Sums of squares for the gap of an AKLT chain with biaxial anisotropy

On an infinite chain with the Cartesian spin-1 states |x⟩, |y⟩, |z⟩, Ω has amplitudes ⋯A(s₁)A(s₂)⋯, where
A(x) = [[0,2], [2,0]]
A(y) = [[0,3], [−3,0]]
A(z) = [[6,0], [0,−6]]
In H = Σhᵢ, each h projects 2 adjacent sites on the kernel of their density matrix in Ω. Bound the bulk gap Δ.

All bounds are rounded outwards (lower ones down, upper ones up). The percentage width comes from the printed bounds, as does the factor after “at least”, which is rounded down.

The entries of A(s₁)A(s₂) give the 2-site states that occur in Ω:
(1,1): 4|xx⟩ − 6|xy⟩ + 6|yx⟩ − 9|yy⟩ + 36|zz⟩
(1,2): −12|xz⟩ − 18|yz⟩ + 12|zx⟩ + 18|zy⟩
(2,1): 12|xz⟩ − 18|yz⟩ − 12|zx⟩ + 18|zy⟩
(2,2): 4|xx⟩ + 6|xy⟩ − 6|yx⟩ − 9|yy⟩ + 36|zz⟩
They span 4 of 9 dimensions. Products of length 2 span all 2×2 matrices and 3 sites have exactly 4 zero-energy states. So on any longer stretch those differ only by their end indices, and Ω is the infinite chain's only one. The range of h, split into the parts P that it does not mix, is the orthogonal complement, spanned by these vectors:
P₁: 4|yy⟩ + |zz⟩; 9|xx⟩ − |zz⟩
P₂: |xy⟩ + |yx⟩
P₃: |xz⟩ + |zx⟩
P₄: |yz⟩ + |zy⟩

The transfer map E(X) = ΣA(s)XA(s)ᵀ is [[36,13], [13,36]] on X₁₁,X₂₂ and [[−36,−5], [−5,−36]] on X₁₂,X₂₁. From (x + 41)(x + 31)(x − 23)(x − 49) = 0 its top eigenvalue is λ = 49, with left eigenvector L = diag(1, 1) and right R = diag(1, 1). The next in modulus is −41, so the correlation length is 5.61.

One site has density matrix [[4,0,0], [0,9,0], [0,0,36]]/49. A single mode Σₓe^(ikx)(Oₓ − ⟨O⟩)Ω is orthogonal to Ω, so Δ is at most its energy f/S, where f and S are the Fourier sums over all x of ⟨O₀†HOₓ⟩ and of the connected Cₓ = ⟨O₀†Oₓ⟩. Cₓ and S come from unrounded values. Leaving out each O that repeats a bound:
O | ⟨O⟩ | C₀, C₁, C₂ | f | k | S | Δ ≤
|x⟩⟨x| | 4/49 | 180/2401, 0, 0 | 0.08814 − 0.06179 cos k | 0 | 180/2401 | 0.352
|x⟩⟨y| | 0 | 9/49, −36/2401, −0.00704 | 663309/3344593 − (437643/3344593) cos k | 0 | 81/637 | 26/49
|x⟩⟨z| | 0 | 36/49, −144/2401, 0.0379 | 0.793 + 0.286 cos k | π | 52/49 | 0.478
|y⟩⟨y| | 9/49 | 360/2401, 0, 0 | 0.2135 − 0.08639 cos k | 0 | 360/2401 | 0.848
|y⟩⟨z| | 0 | 36/49, −324/2401, 0.113 | 0.854 + 0.226 cos k | π | 117/49 | 0.264
|z⟩⟨x| | 0 | 4/49, −144/2401, 0.0379 | 0.0300 − 0.0167 cos k | π | 20/49 | 0.115
|z⟩⟨y| | 0 | 9/49, −324/2401, 0.113 | 0.0675 − 0.0000511 cos k | π | 90/49 | 0.0368
|z⟩⟨z| | 36/49 | 468/2401, 0, 0 | 0.2701 − 0.1197 cos k | 0 | 468/2401 | 0.772
Optimizing a plane wave of one tensor B that replaces the A's on 1, 2, 3, 4, 5 sites (8, 24, 72, 216, 648 parameters, 2 s) gives Δ ≤ 0.0157, 0.0157, 0.0157, 0.0157, 0.0157 at k = π.

A short certificate, checked exactly, is M = 0.5{h₁,h₂} + 0.5{h₂,h₃} + {h₁,h₃} + ΣᵢΣ_P aᵢ(P) Pᵢ ≥ 0, where h = ΣP:
P | a₁, a₂, a₃ | 1 − Σa
P₁, P₃ | 0.25, 0.5, 0.243 | 0.007
P₂ | 0.25, 0.49, 0.253 | 0.007
P₄ | 0.15, 0.68, 0.163 | 0.007
The anticommutators have total weight 1 at each distance up to 2, as in H², and farther terms commute and have products ≥ 0. So the translates of M add up to at most H² − 0.007H, and Δ ≥ 0.007.

Lower bounds. Let εₘ be the least nonzero level of m consecutive terms with open ends. Terms more than 1 apart commute, so their products are ≥ 0, and ‖h‖ ≤ 1. Squaring the block and adding its translates, as Knabe did, then gives Δ ≥ (mεₘ − 1)/(m − 1), which no length below makes positive. Gosset and Mozgunov's weights j(m + 1 − j) on the terms give (35/32)(ε₅ − 1/7) at m = 5. More flexibly, a semidefinite program makes Σᵢⱼhᵢhⱼ/(m − |i − j|) − γΣhᵢ/m + Y⊗1 − 1⊗Y ≥ 0 on the block, where Y acts on the excited states of m − 1 terms, within each class of strings that they connect. Over all translates Y cancels and only distant products are missing, so H² ≥ γH and Δ ≥ γ.
m | largest matrix | εₘ ≥ | Gosset–Mozgunov | unknowns in Y | γ | seconds
2 | 7 | 1/2 | none | 6 | none | 0.01
3 | 21 | 0.2983 | none | 78 | 0.00809 | 0.05
4 | 61 | 0.2001 | 0.000119 | 780 | 0.0116 | 0.4
5 | 183 | 0.1453 | 0.00267 | 7260 | 0.0135 | 78

What mattered at m = 4. Each version of that inequality is limited by a worst block state (uncertified), whose products at distance 0, 1, … add up to about the best γ, in units of its energy. With Y = 0 it has 14, 36, 36, 14% of its energy on successive terms, whereas Y forces equal shares.
version | % of its energy in the leading parts of h | products by distance | γ
Y = 0 | P₃: 67, P₂: 30, P₁: 3, the rest: <1 | 1.000, −1.067, 0.0001, ≈0 | none
no products beyond distance 1 | P₃: 50, P₁: 29, P₂: 20, P₄: 1 | 1.0000, −0.9886 | 0.0114
full | P₃: 69, P₂: 28, P₁: 3, the rest: <1 | 1.0000, −0.9883, ≈0, ≈0 | 0.0116
The best trial state puts 15, 18, 67, <1% of its energy in P₁, P₂, P₃, P₄.

So 0.0135 ≤ Δ ≤ 0.0157, a width of 14% of the upper bound. The level ε₅ exceeds Δ by a factor of at least 9.2. A ring of 9 sites has gap 0.0754 (uncertified), but these bounds are for the infinite chain.